Weighted clusters for a compass-type model on the bilayer square lattice, K = (−0.2, −1)

Spins 1/2 with Pauli matrices σ = (X, Y, Z) sit on the infinite bilayer square lattice. Its 2D cell has four sites (A1 to A4), and A2(0,−1) is A2 shifted by (0,−1) cells. Each cell's ten bonds form two symmetry classes:
class 1, K₁ = −0.2: x-bonds A1–A2, A1–A2(0,−1), A3–A4(1,0), A3–A4(1,1); y-bonds A1–A2(−1,0), A1–A2(−1,−1), A3–A4, A3–A4(0,1) (in a layer, making separate nets)
class 2, K₂ = −1: z-bonds A1–A4, A2–A3 (rungs, making dimers)
H = Σ K σᵞᵢσᵞⱼ counts each bond once. Here γ is the bond's own axis. Bound the ground-state energy per site, e.

Bounds are rounded outwards (lower ones down, upper ones up), and a tiny safety margin can shift even round values. Gaps and percentages come from the printed numbers.

Let k₁, k₂ be the means of ⟨σᵞσᵞ⟩ over each class. Then e = −0.4 k₁ − 0.5 k₂. A symmetry that permutes the bonds' axes permutes X, Y and Z with them, by a rotation that includes time reversal if the permutation is odd. A site's half of its bonds splits by axis into anticommuting sums, with norms (0.2, 0.2, 0.5) at A1. Their squares add, so e ≥ −√(0.2² + 0.2² + 0.5²) ≥ −0.5745.

Any state bounds e from above. These repeat a unit along the given cell vectors, perhaps with commuting or disjoint gates on top, so that interval arithmetic can evaluate them on the infinite lattice.
optimized unit | repeated by | e ≤
four unentangled spins | (1,0) (0,1) | −0.5 + 10⁻⁶
four spins with 10 commuting gates exp(−iθSᶻSᶻ), one a bond, in local axes | (1,0) (0,1) | −0.5197
one 16-site cluster | (2,0) (1,−2) | −0.5246
one 16-site cluster joined by four 4-site gates | (2,−2) (1,1) | −0.5351

For Anderson's cluster bound, spread one cell's total couplings, −1.6 for k₁ and −2 for k₂, over the matching terms in a cluster, to make an operator W. Averaged over its symmetry copies, ⟨W⟩ = 4e in the ground state, so e ≥ λ/4 for its lowest eigenvalue λ. The weights can be tuned, and other terms added with weights that cancel over equivalent places, since neither changes that average. These are six of 44 clusters tried with tuned weights, each the best trade-off of bound and simplicity in its size range, except V, picked as a weaker contrast:
I, a class-1 square with one of its twelve neighbours: A1, A2, A1(1,0), A2(0,−1), A3(0,−1)
II, a class-2 bond with five of its eight neighbours: A1, A4, A2(−1,−1), A3(−1,−1), A2(−1,0), A3(−1,0), A2(0,−1)
III, a class-1 square with five of its twelve neighbours: A1, A2, A1(1,0), A2(0,−1), A3(0,−1), A4, A4(1,0), A1(0,−1), A1(1,−1)
IV, a class-1 square with seven of its twelve neighbours: A1, A2, A1(1,0), A2(0,−1), A3(0,−1), A4, A4(1,0), A1(0,−1), A1(1,−1), A2(1,−1), A2(−1,−1)
V, A1 with four of its five neighbours and six further sites: A1, A2, A2(−1,0), A2(0,−1), A2(−1,−1), A1(0,1), A1(0,−1), A1(1,0), A1(−1,0), A4(0,1), A4(0,−1)
VI, a class-1 square with eight of its twelve neighbours: A1, A2, A1(1,0), A2(0,−1), A3(0,−1), A3, A4, A4(1,0), A1(0,−1), A1(1,−1), A2(1,−1), A2(−1,−1)

The table has certified lower bounds on e, with the number of free weights in brackets. The gap is from a row's best bound to the best trial state's energy, relative to that energy's magnitude, 0.5351.
cluster | sites | bonds by class | equal weights | tuned weights | added pair terms | added four-site terms | gap | seconds
I | 5 | 4+1 | −0.6611 | −0.5745 (1) | −0.5745 (4) | −0.5745 (6) | 7.4% | <0.1
II | 7 | 5+3 | −0.5910 | −0.5623 (6) | −0.5589 (42) | not run | 4.4% | 0.4
III | 9 | 8+3 | −0.5697 | −0.5533 (4) | −0.5447 (33) | not run | 1.8% | 1
IV | 11 | 12+3 | −0.5989 | −0.5490 (6) | −0.5447 (55) | not run | 1.8% | 12
V | 11 | 12+2 | −0.6866 | −0.5745 (2) | −0.5745 (19) | not run | 7.4% | 0.7
VI | 12 | 14+4 | −0.5946 | −0.5465 (8) | −0.5415 (71) | not run | 1.2% | 26
On VI, tuned weights close 81% of the gap from −0.5946 and added pair terms 8.4%. The 9 sites of III beat the 11 of V by 0.0298.

Number the sites of VI from 1 to 12. Each row's terms share its weight evenly.
for | terms | equal weight | mean in a ground state of that W | tuned weight
k₁ | 1–2, 2–3 | −8/35 | 0.218 | −0.17
k₁ | 1–4, 3–4 | −8/35 | 0.218 | −0.7
k₁ | 1–12, 3–11 | −8/35 | 0.215 | −0.18
k₁ | 4–9, 4–10 | −8/35 | 0.188 | −0.54
k₁ | 5–7, 5–8 | −8/35 | 0.229 | −0.01
k₁ | 6–7, 6–8 | −8/35 | 0.223 | 0
k₁ | 9–12, 10–11 | −8/35 | 0.980 | 0
k₂ | 1–7, 3–8 | −1 | 0.927 | −0.65
k₂ | 2–6 | −0.5 | 0.949 | −0.07
k₂ | 4–5 | −0.5 | 0.915 | −1.28
Equal weights let k₁ be 0.188 on 4–9 but 0.980 on the equivalent 9–12. Tuning gives these two terms the weights −0.27 and 0, and both means become 0.242 in a mixture of the tuned W's lowest states. With these rounded weights, interval Cholesky factorization proves W ≥ −2.1860, so e ≥ −0.5465.

That optimum still tells apart operators that the lattice makes equivalent. Added terms equalize the set below, the best of up to four tried, using three of the 63 further free weights.
added terms | mean beforehand | weight
X₁X₉, Y₃Y₁₀ | 0.245 | 0.154
X₃X₁₀, Y₁Y₉ | 0.052 | −0.002
X₂X₄, Y₂Y₄ | 0.103 | −0.159
X₅X₆, Y₅Y₆ | 0.113 | 0.007
The ten earlier weights are now −0.002, −0.784, −0.006, −0.786, −0.015, −0.007, 0, −0.03, −0.069, −1.901. With this rounding, W ≥ −2.1668, so e ≥ −0.5417, a gain of 0.0048. The table's −0.5415 comes from a separate certificate, with all 71 free weights tuned to seven decimals.

The best lower bound is the table's entry for VI with added pair terms, whose certificate isn't printed. So −0.5415 ≤ e ≤ −0.5351, which is 0.0351 to 0.0415 below the unentangled state's −0.5. Diagonalizing 16 sites with periods (2,0) (0,2) gives an uncertified −0.5404.
uncertified mean | optimum of cluster VI | best trial state | difference × coefficient in e
k₁ | 0.2131 | 0.1635 | 0.0198
k₂ | 0.9124 | 0.9395 | −0.0136
The last column adds up to 0.0062, which differs from cluster VI's gap of 0.0064 owing to rounding.

Retuning cluster IV, without added terms, at other values of K₁ gives these bounds, beside its uncertified means:
K₁ | e ≥ | k₁ | k₂
−0.8 | −1.1146 | 0.57 | 0.40
−0.6 | −0.8928 | 0.53 | 0.51
−0.4 | −0.6944 | 0.45 | 0.67
0 | −0.5001 | 0.00 | 1.00
0.2 | −0.5490 | −0.26 | 0.89
0.6 | −0.8928 | −0.53 | 0.51
Used as a trial state at another K₁, the original ground state has energy e + (2k₁)(K₁ + 0.2), which can't be below that row's bound. Since e ≤ −0.5351, K₁ = 0 gives k₁ ≥ (−0.5001 + 0.5351)/0.4 ≥ 0.087 and K₁ = −0.4 gives k₁ ≤ (−0.6944 + 0.5351)/(−0.4) ≤ 0.399.